Moment hierarchy for the spin-1/2 XY model on a partly triangle-decorated star lattice, J = (1, 1, 1)

Spins 1/2 with Pauli matrices X, Y, Z sit on the infinite star lattice with an extra site joined to both ends of each bond of one kind. Its 2D cell has twelve sites (A1 to A6, B1 to B6), and A5(0,−1) is A5 shifted by (0,−1) cells. Each cell's 21 bonds form three symmetry classes:
class 1, J₁ = 1: A1–A2, A1–A3, A2–A3, A4–A5, A4–A6, A5–A6 (original bonds, making triangles)
class 2, J₂ = 1: A1–B1, A1–B4, A2–B1, A2–B2, A3–B2, A3–B4, A4–B3, A4–B5, A5–B3, A5–B6, A6–B5, A6–B6 (making hexagons)
class 3, J₃ = 1: A1–A5(0,−1), A2–A4, A3–A6(−1,0) (original bonds, making dimers)
H = Σ J (XᵢXⱼ + YᵢYⱼ) counts each bond once. Bound the ground-state energy per site, e.

Bounds and proved ranges are rounded outwards (lower ends down, upper ends up), and a tiny safety margin can shift even round values. Gaps and percentages come from the printed numbers.

Let t₁, t₂, t₃ be the means of ⟨XX + YY⟩ over each class. Then e = 0.5 t₁ + t₂ + 0.25 t₃. Averaged over spin rotations about z, a bond has ⟨XX⟩ = ⟨YY⟩ = t/2. Squares give a first bound. Products are symmetrized, so that anticommuting strings cancel, and a string outside H is bounded by ±1.
Call A1 site 0 and A2, A3, B1, B4, A5(0,−1) sites 1 to 5, with T₁ = X₀X₁+X₀X₂+Y₀Y₁+Y₀Y₂, T₂ = X₀X₃+X₀X₄+Y₀Y₃+Y₀Y₄ and T₃ = X₀X₅+Y₀Y₅. For V = 4.4 + 0.7 T₁ + 0.5 T₂ + T₃,
  0 ≤ V² = 19.36 + 6.16 T₁ + 4.4 T₂ + 8.8 T₃ + 0.49 T₁² + 0.7 T₁T₂ + 1.4 T₁T₃ + 0.25 T₂² + T₂T₃ + T₃².
On average T₁ = 2t₁, T₂ = 2t₂, T₃ = t₃, T₁² ≤ 8 + 2t₁, T₁T₂ ≤ 4 + 2t₂, T₁T₃ ≤ 4, T₂² ≤ 12, T₂T₃ ≤ 4 and T₃² ≤ 4, so 13.3 t₁ + 10.2 t₂ + 8.8 t₃ ≥ −42.68.
Call B1 site 0 and A1, A2 sites 1 to 2, with T₁ = X₀X₁+X₀X₂+Y₀Y₁+Y₀Y₂. For V = 2.5 + T₁,
  0 ≤ V² = 6.25 + 5T₁ + T₁².
On average T₁ = 2t₂ and T₁² ≤ 8 + 2t₁, so 2t₁ + 10t₂ ≥ −14.25.
Multiplying by 0.02664 and 0.07282 and adding gives e ≥ −2.17469 + R, with the remainder R = 0.00005 t₁ + 0.00008 t₂ + 0.01557 t₃ (rounded away from zero). Since t₁ ≥ −2, t₂ ≥ −2 and t₃ ≥ −2, R ≥ −0.0314. So e ≥ −2.2061.

Any state bounds e from above. These repeat a unit along the given cell vectors, perhaps with commuting or disjoint gates on top, so that interval arithmetic can evaluate them on the infinite lattice.
optimized unit | repeated by | e ≤
twelve unentangled spins | (1,0) (0,1) | −1 + 10⁻⁶
twelve spins with 21 commuting gates exp(−iθSᶻSᶻ), one a bond, in local axes | (1,0) (0,1) | −1.0903
one 12-site cluster | (1,0) (0,1) | −1.1118
two 12-site clusters joined by four 4-site gates | (1,0) (1,−2) | −1.1585

The matrix ⟨P†Q⟩ over any list of operators is positive semidefinite in every state. A ground state averaged over symmetries keeps its energy, so entries can be equated under translations and 12 point operations, and many vanish or coincide by spin symmetries and time reversal. Optimizing over the remaining entries, or moments, is a semidefinite program, whose dual certificate is verified in interval arithmetic. Lists are centred on A1 and B1, with 1 included, and reach is the sum of an operator's sites' distances from the centre, in bonds. For example, with A1, A2, B1, A5(0,−1) as sites 0 to 3, the matrix's real part includes
P \ Q | X₀ | X₁ | X₂ | iZ₀Y₂ | iZ₀Y₃
X₀ | 1 | (1/2)t₁ | (1/2)t₂ | (1/2)t₂ | (1/2)t₃
X₁ | (1/2)t₁ | 1 | (1/2)t₂ | 0 | 0
X₂ | (1/2)t₂ | (1/2)t₂ | 1 | −⟨Z₀Z₂⟩ | 0
iZ₀Y₂ | (1/2)t₂ | 0 | −⟨Z₀Z₂⟩ | 1 | ⟨Y₂Y₃⟩
iZ₀Y₃ | (1/2)t₃ | 0 | 0 | ⟨Y₂Y₃⟩ | 1

rung | operators added (how many at each centre) | moments | e ≥ | relative gap to −1.1585 | uncertified t₁, t₂, t₃ | seconds
1 | X, Y, Z to reach 1 (18+9); H's own bond strings to reach 1 (10+4) | 14 | −1.5353 | 33% | −0.57, −0.90, −1.41 | <0.1
2 | X, Y, Z to reach 3 (72+51); H's own bond strings to reach 4 (38+22) | 168 | −1.3766 | 19% | −0.58, −0.70, −1.52 | <0.1
3 | other Pauli strings on bonds to reach 3 (112+63) | 404 | −1.2878 | 11% | −0.11, −0.89, −1.37 | 0.2
4 | products of spins two steps apart to reach 2 (126+45) | 920 | −1.2594 | 8.7% | −0.13, −0.86, −1.36 | 0.8
5 | three-spin products to reach 2 (270+27) | 1266 | −1.2285 | 6.0% | −0.04, −0.88, −1.32 | 2
6 | H's own bond strings to reach 8 (118+82); other Pauli strings on bonds to reach 6 (259+182); products of spins two steps apart to reach 3 (180+81); three-spin products to reach 3 (540+189) | 4435 | −1.2166 | 5.0% | 0.01, −0.89, −1.31 | 33
Three-spin products live on connected triples.

Starting from rung 5's −1.2285, each group of operators is either dropped or extended by one shell, and the extensions' gains were used to choose rung 6:
operators | e ≥ if dropped | next reach (how many) | moments | e ≥ if extended
X, Y, Z | −1.2353 | 4 (114+81) | 2030 | −1.2281
H's own bond strings | −1.2291 | 5 (62+40) | 1516 | −1.2279
other Pauli strings on bonds | −1.2391 | 4 (133+77) | 1413 | −1.2272
products of spins two steps apart | −1.2337 | 3 (180+81) | 1604 | −1.2270
three-spin products | −1.2594 | 3 (540+189) | 1963 | −1.2234
Dropping three-spin products costs most, 0.0309 or 44% of that rung's gap. Of the extensions that were run, that of three-spin products gains most, 0.0051 or 7.3% of that rung's gap.

Rung 6 raises the −2.2061 worked out above to −1.2166, with a separate certificate that isn't printed. So −1.2166 ≤ e ≤ −1.1585, which is 0.1585 to 0.2166 below the unentangled state's −1. Diagonalizing 12 sites with periods (1,0) (0,1) gives an uncertified −1.2126. Minimizing and maximizing a mean under rung 5 and e ≤ −1.1585 bounds it too.
symmetry-averaged mean | rung 6, uncertified | best trial state | proved range
t₁ | 0.005 | 0.260 | −0.637 to 0.619
t₂ | −0.891 | −0.988 | −1.213 to −0.526
t₃ | −1.310 | −1.204 | −1.692 to −0.716
XX on A1–B2 (2 steps) | −0.027 | not run | −0.380 to 0.555
XX on A1–A4 (2 steps) | −0.009 | not run | −0.330 to 0.293
XX on A1–B5(0,−1) (3 steps) | 0.029 | not run | −0.628 to 0.503
XX on A1–A6 (3 steps) | −0.126 | not run | not run
XX on A1–B6 (4 steps) | 0.158 | not run | not run

At other values of J₃, rung 5 and a state with commuting gates, its repeating unit and angles chosen afresh for each row, give these bounds, beside the rung's uncertified means:
J₃ | e ≥ | e ≤ | relative gap | t₁ | t₂ | t₃ | XX on A1–B2
0.25 | −1.0241 | −0.9999 | 2.4% | 0.05 | −1.01 | −0.71 | −0.03
0.5 | −1.0796 | −0.9599 | 12% | −0.01 | −0.95 | −1.03 | −0.01
0.75 | −1.1495 | −1.0225 | 12% | −0.03 | −0.91 | −1.20 | −0.01
1.25 | −1.3139 | −1.1631 | 13% | −0.05 | −0.85 | −1.41 | −0.005
1.5 | −1.4043 | −1.2405 | 13% | −0.06 | −0.82 | −1.48 | −0.01
2 | −1.5954 | −1.4078 | 13% | −0.06 | −0.78 | −1.57 | −0.02